Building the Kantorovich potential of five electrons on 10 sites of a kagome lattice

A finite lattice model has five electrons, at most one per site. Along two unit vectors at 60°, the sites are A (3,0), B (2,1), C (3,1), D (4,1), E (1,2), F (0,3), G (1,3), H (2,3), J (3,3), K (1,4):

     A
    B C D
   E
  F G H J
     K

The Coulomb pair energy 120/r is rounded to w = 120, 69, 60, 45, 40, 35 at squared distances r² = 1, 3, 4, 7, 9, 12. The mean occupations are ρ = A 0.3, B 0.35, C 0.45, D 0.55, E 0.35, F 0.3, G 0.45, H 0.8, J 0.95, K 0.5. A plan is a mixture of configurations (lists of occupied sites) with these means, and V is the least mean repulsion of any plan. No quantum state with these occupations has less.

The pair energies are
    B   C   D   E   F   G   H   J   K
A 120 120  69  60  40  45  45  40  35
B     120  60 120  60  69  60  45  45
C         120  69  45  60  69  60  45
D              45  35  45  60  69  40
E                 120 120  69  45  60
F                     120  60  40  69
G                         120  60 120
H                             120 120
J                                  69

Given any potential u on the sites, call a configuration's repulsion minus its sum of u its net energy. If c is the lowest of the 252 net energies, averaging gives V ≥ c + Σ u_i ρ_i. Start from the potential of ρ less the one unit of charge nearest the site (its own first), rounded: u = A 195, B 249, C 277, D 222, E 256, F 205, G 314, H 345, J 272, K 266. The lowest is BDGJK, with c = 622 − 249 − 222 − 314 − 272 − 266 = −701, so V ≥ −701 + 1352.2 = 651.2.

If every lowest configuration has at most k electrons in a set S, but ρ(S) > k, raising u on S by δ gains δ(ρ(S) − k), until a fuller configuration ties. Each step scans many sets for an S with a large gain. It lists the configurations that are lowest, then one that ties with them soonest and its present net energy. A site written twice counts double, and is raised by 2δ.
1. S = ACF has ρ = 1.05 but gets none from BDGJK. CEHJK has 1 there, at 726 − 277 − 256 − 345 − 272 − 266 = −690, so δ = 11. Now u = (206, 249, 288, 222, 256, 216, 314, 345, 272, 266), c = −701, V ≥ 662.75.
2. S = AFGH has ρ = 1.85 but gets 1 from BDGJK, CEHJK. BDFHJ has 2 there, at 609 − 249 − 222 − 216 − 345 − 272 = −695, so δ = 6. Now u = (212, 249, 288, 222, 256, 222, 320, 351, 272, 266), c = −707, V ≥ 667.85.
3. S = EFG has ρ = 1.1 but gets 1 from BDFHJ, BDGJK, CEHJK. CFGHJ has 2 there, at 754 − 288 − 222 − 320 − 351 − 272 = −699, so δ = 8. Now u = (212, 249, 288, 222, 264, 230, 328, 351, 272, 266), c = −715, V ≥ 668.65.
4. S = ADEFGHJK has ρ = 4.2 but gets 4 from BDFHJ, BDGJK, CEHJK, CFGHJ. ADEHK has 5 there, at 603 − 212 − 222 − 264 − 351 − 266 = −712, so δ = 3. Now u = (215, 249, 288, 225, 267, 233, 331, 354, 275, 269), c = −727, V ≥ 669.25.
5. S = ABC has ρ = 1.1 but gets 1 from ADEHK, ADGHJ, BDFHJ, BDGJK, CEHJK, CFGHJ. ACFHJ has 2 there, at 639 − 215 − 288 − 233 − 354 − 275 = −726, so δ = 1. Now u = (216, 250, 289, 225, 267, 233, 331, 354, 275, 269), c = −728, V ≥ 669.35.
6. S = ABEEFGJ has ρ = 3.05 but gets 3 from ACFHJ, ADEHK, ADGHJ, BDFHJ, BDGJK, CEHJK, CFGHJ. CEGHJ has 4 there, at 792 − 289 − 267 − 331 − 354 − 275 = −724, so δ = 4. Now u = (220, 254, 289, 225, 275, 237, 335, 354, 279, 269), c = −740, V ≥ 669.55.

The lowest configurations can now be mixed into ρ, and such a plan attains the bound:
probability | configuration | repulsion | sum of u
0.25 | CEHJK | 69 + 69 + 60 + 45 + 69 + 45 + 60 + 120 + 120 + 69 = 726 | 1466
0.2 | BDGJK | 60 + 69 + 45 + 45 + 45 + 69 + 40 + 60 + 120 + 69 = 622 | 1362
0.15 | ADGHJ | 69 + 45 + 45 + 40 + 45 + 60 + 69 + 120 + 60 + 120 = 673 | 1413
0.15 | BDFHJ | 60 + 60 + 60 + 45 + 35 + 60 + 69 + 60 + 40 + 120 = 609 | 1349
0.1 | ACFHJ | 120 + 40 + 45 + 40 + 45 + 69 + 60 + 60 + 40 + 120 = 639 | 1379
0.05 | ADEHK | 69 + 60 + 45 + 35 + 45 + 60 + 40 + 69 + 60 + 120 = 603 | 1343
0.05 | CEGHJ | 69 + 60 + 69 + 60 + 120 + 69 + 45 + 120 + 60 + 120 = 792 | 1532
0.05 | CFGHJ | 45 + 60 + 69 + 60 + 120 + 60 + 40 + 120 + 60 + 120 = 754 | 1494
Hence V = 0.25·726 + 0.2·622 + 0.15·673 + 0.15·609 + 0.1·639 + 0.05·603 + 0.05·792 + 0.05·754 = 669.55, which is 130.91 below the mean field, Σ_{i<j} w_ij ρ_i ρ_j ≈ 800.46. Relative to that 130.91, the gap was 14% initially, 5.2% after step 1, 0.69% after step 3 and 0.15% after step 5.

Since c doesn't depend on ρ, the same u is a tangent bound for every other density:
charge moved | tangent bound | exact | an optimal plan
0.05 from C to J | 669.55 − 0.05·10 = 669.05 | 669.25 | 0.3 CEHJK + 0.2 BDGJK + 0.15 ADGHJ + 0.15 BDFHJ + 0.05 ACFHJ + 0.05 ADFHJ + 0.05 AEGHJ + 0.05 CFGHJ
0.2 from G to E | 669.55 − 0.2·60 = 657.55 | 658.25 | 0.25 CEHJK + 0.2 BDFHJ + 0.15 ADEJK + 0.1 ACFHJ + 0.1 BDGHJ + 0.1 CEGHJ + 0.05 ADEHK + 0.05 BDGJK
0.25 from B to G | 669.55 + 0.25·81 = 689.8 | 694.8 | 0.2 CEHJK + 0.2 CFGHJ + 0.15 ADGHJ + 0.15 DEGHJ + 0.1 ADGJK + 0.1 BDGJK + 0.05 ADFHK + 0.05 CFHJK
0.45 from C to F | 669.55 − 0.45·52 = 646.15 | 665.1 | 0.3 AFGHJ + 0.15 BFHJK + 0.15 DEGJK + 0.1 BDFHJ + 0.1 DEFHJ + 0.1 DEHJK + 0.05 BDFHK + 0.05 BDFJK